Casimir bounds for Cr₇Mn₂ as a ring of 8 with one edge capped

Sites 1, 2, 3, 5, 6, 8, 9 are Cr³⁺ (s = 3/2); sites 4, 7 are Mn²⁺ (s = 5/2). H = Σ J Sᵢ·Sⱼ over 10 bonds (model values, cm⁻¹):
J = 16 on 1–9, 2–9
J = 8 on 1–2, 3–4, 7–8
J = 6 on 1–8, 2–3, 5–6
J = 4 on 4–5, 6–7
Bound E₀, the lowest of its 589,824 energies, by splitting H into solvable pieces.

Bounds are rounded outwards (lower ones down, upper ones up). Gaps, the slack and its shares come from the printed numbers.

If H is a sum of pieces, E₀ is at least the sum of their lowest eigenvalues. S(A) sums the spins on the sites A, so S(A)² = Σ s(s+1) + 2Σ Sᵢ·Sⱼ. Two such spins of sizes a and b, coupled to c (written a ⊗ b → c), have S(A)·S(B) = [c(c+1) − a(a+1) − b(b+1)]/2. Images are under (1 2)(3 8)(4 7)(5 6).

Minimizing each bond, E₀ ≥ −8×(3/2)×(3/2 + 1) − 3×6×(3/2)×(3/2 + 1) − 2×16×(3/2)×(3/2 + 1) − 2×8×(3/2)×(5/2 + 1) − 2×4×(3/2)×(5/2 + 1) = −343.5. That would need S₁·S(2,8,9) = −3×3.75 = −11.25, below its minimum −8.25.

A star is a site with some of its neighbours. A linear program shares the couplings among stars:
  4 S₁·S(2,8,9) ≥ −4×(3/2)×(9/2 + 1) = −33; likewise S₂·S(1,3,9)
  2 S₃·S(2,4) ≥ −2×(3/2)×(4 + 1) = −15; likewise S₈·S(1,7)
  S₄·S(3,5) ≥ −(5/2)×(3 + 1) = −10; likewise S₇·S(6,8)
  3 S₅·S(4,6) ≥ −3×(3/2)×(4 + 1) = −22.5; likewise S₆·S(5,7)
  12 S₉·S(1,2) ≥ −12×(3/2)×(3 + 1) = −72
  5 S₃·S₄ ≥ −5×(3/2)×(5/2 + 1) = −26.25; likewise S₇·S₈
Pairs in several pieces get their full J: 2×4 = 8 on 1–2; 4 + 2 = 6 on 1–8; 12 + 4 = 16 on 1–9; 5 + 2 + 1 = 8 on 3–4; 3 + 1 = 4 on 4–5; 2×3 = 6 on 5–6 (and pairs equivalent by symmetry). So E₀ ≥ −2×33 − 2×15 − 2×10 − 2×22.5 − 72 − 2×26.25 = −285.5. No weights do better: ⟨Sᵢ·Sⱼ⟩ = −3 on 1–2, 1–9, 2–9; −2.25 on 1–8, 2–3; −5.25 on 3–4, 7–8; −4.75 on 4–5, 6–7; −2.75 on 5–6 obeys all such inequalities at this energy. But it makes S(1,2,9)² = 11.25 + 2×(−3×3) = −6.75, below its minimum 0.75.

Adding triangles:
  4 S(1,2,9)² ≥ 4×(1/2)×(3/2) = 3
  6 S₃·S(2,4) ≥ −6×(3/2)×(4 + 1) = −45; likewise S₈·S(1,7)
  S₄·S(3,5) ≥ −(5/2)×(3 + 1) = −10; likewise S₇·S(6,8)
  3 S₅·S(4,6) ≥ −3×(3/2)×(4 + 1) = −22.5; likewise S₆·S(5,7)
  8 S₉·S(1,2) ≥ −8×(3/2)×(3 + 1) = −48
  S₃·S₄ ≥ −(3/2)×(5/2 + 1) = −5.25; likewise S₇·S₈
Pairs in several pieces get their full J: 2×8 = 16 on 1–9; 6 + 2×1 = 8 on 3–4; 3 + 1 = 4 on 4–5; 2×3 = 6 on 5–6 (and pairs equivalent by symmetry). Subtract the squares' s(s+1) terms, 12×3.75 = 45. So E₀ ≥ 3 − 2×45 − 2×10 − 2×22.5 − 48 − 2×5.25 − 45 = −255.5.

S(A)², S(B)² and S(A)·S(B) commute, so mixed pieces are solvable too, bonded or not:
  6 S₃·S(2,4) ≥ −6×(3/2)×(4 + 1) = −45; likewise S₈·S(1,7)
  0.5 S(3,4,5)² ≥ 0.5×(1/2)×(3/2) = 0.375; likewise S(6,7,8)²
  3 S₅·S(4,6) ≥ −3×(3/2)×(4 + 1) = −22.5; likewise S₆·S(5,7)
  16 S₉·S(1,2) + 4 S(1,2)² is least at 3/2 ⊗ 3 → 3/2: 16×(−6) + 4×12 = −48
  S₃·S₄ ≥ −(3/2)×(5/2 + 1) = −5.25; likewise S₇·S₈
  −S₃·S₅ ≥ −(3/2)×(3/2) = −2.25; likewise S₆·S₈
Pairs in several pieces get their full J: 6 + 2×1 = 8 on 3–4; 1 − 1 = 0 on 3–5; 3 + 1 = 4 on 4–5; 2×3 = 6 on 5–6 (and pairs equivalent by symmetry). Subtract the squares' s(s+1) terms, 10×3.75 + 1×8.75 = 46.25. So E₀ ≥ −2×45 + 2×0.375 − 2×22.5 − 48 − 2×5.25 − 2×2.25 − 46.25 = −243.5.

Any state's mean energy bounds E₀ from above. A collinear state with 3, 5, 7, 9 down frustrates 1–2, 1–8 and gives −2×36 − 2×30 − 2×15 − 2×13.5 + 13.5 + 18 = −157.5. In a coupled state Sᵢ acts as gᵢS(A) (projection theorem), with g = 1 at first. Joining A to B adds the energy K times the product S(A)·S(B), where K = Σ J gᵢgⱼ over the bonds between them:
  Align S(3,5) to 3: g = 1/2.
  Align S(6,8) to 3: g = 1/2.
  S(6,8) with S₇, 3 ⊗ 5/2 → 1/2: product (0.75 − 12 − 8.75)/2 = −10, K = 4×(1/2) + 8×(1/2) = 6, energy −60; g scales by (12 − 10)/0.75 = 8/3 and −5/3.
  S₁ with S(6,7,8), 3/2 ⊗ 1/2 → 1: product (2 − 3.75 − 0.75)/2 = −1.25, K = 6×(4/3) = 8, energy −10; g scales by (3.75 − 1.25)/2 = 5/4 and −1/4.
  S(3,5) with S₄, 3 ⊗ 5/2 → 1/2: product (0.75 − 12 − 8.75)/2 = −10, K = 8×(1/2) + 4×(1/2) = 6, energy −60; g scales by (12 − 10)/0.75 = 8/3 and −5/3.
  S₂ with S(3,4,5), 3/2 ⊗ 1/2 → 1: product (2 − 3.75 − 0.75)/2 = −1.25, K = 6×(4/3) = 8, energy −10; g scales by (3.75 − 1.25)/2 = 5/4 and −1/4.
  S(1,6,7,8) with S(2,3,4,5), 1 ⊗ 1 → 2: product (6 − 2 − 2)/2 = 1, K = 8×(5/4)×(5/4) + 6×(−1/3)×(−1/3) = 79/6, energy 79/6; g scales by 1/2 and 1/2.
  S(1…8) with S₉, 2 ⊗ 3/2 → 1/2: product (0.75 − 6 − 3.75)/2 = −4.5, K = 2×16×(5/8) = 20, energy −90.
So E₀ ≤ −2×60 − 2×10 + 79/6 − 90 = −1301/6, with S = 1/2.

method | certified E₀ | relative gap to −231.32
10 bonds | ≥ −343.50 | 48%
+ 15 stars | ≥ −285.50 | 23%
+ 1 triangle | ≥ −255.50 | 10%
11 pieces as above | ≥ −243.50 | 5.3%
best mixed pieces found (0.6 s) | ≥ −242.16 | 4.7%
SDP, ⟨O†O⟩ ≥ 0 for O linear in the spins (20 moments, <0.1 s) | ≥ −286.12 | 24%
SDP, O quadratic (366 moments, 0.2 s) | ≥ −234.42 | 1.3%
collinear | ≤ −157.50 | 32%
coupled | ≤ −216.83 | 6.3%
matrix-product state (80 multiplets kept, S = 1/2, 0.6 s) | ≤ −231.32 | 0

Uncertified ⟨Sᵢ·Sⱼ⟩, averaged over images, in the matrix-product state (coupled state in brackets): 0.55 (1.56) on 1–2, −2.26 (−1.67) on 1–8, −2.52 (−2.81) on 1–9, −4.77 (−5.00) on 3–4, −4.51 (−5.00) on 4–5, −2.58 (0.11) on 5–6. The last split's slack, −231.32 + 243.5 = 12.18, divides among its pieces by how far their means in that state (from unrounded correlations) exceed their minima:
piece | mean | minimum | share with images
6 S₃·S(2,4) | −42.2 | −45 | 46%
3 S₅·S(4,6) | −21.28 | −22.5 | 20%
16 S₉·S(1,2) + 4 S(1,2)² | −46.24 | −48 | 14%
S₃·S₄ | −4.77 | −5.25 | 8%
0.5 S(3,4,5)² | 0.79 | 0.375 | 7%
−S₃·S₅ | −1.96 | −2.25 | 5%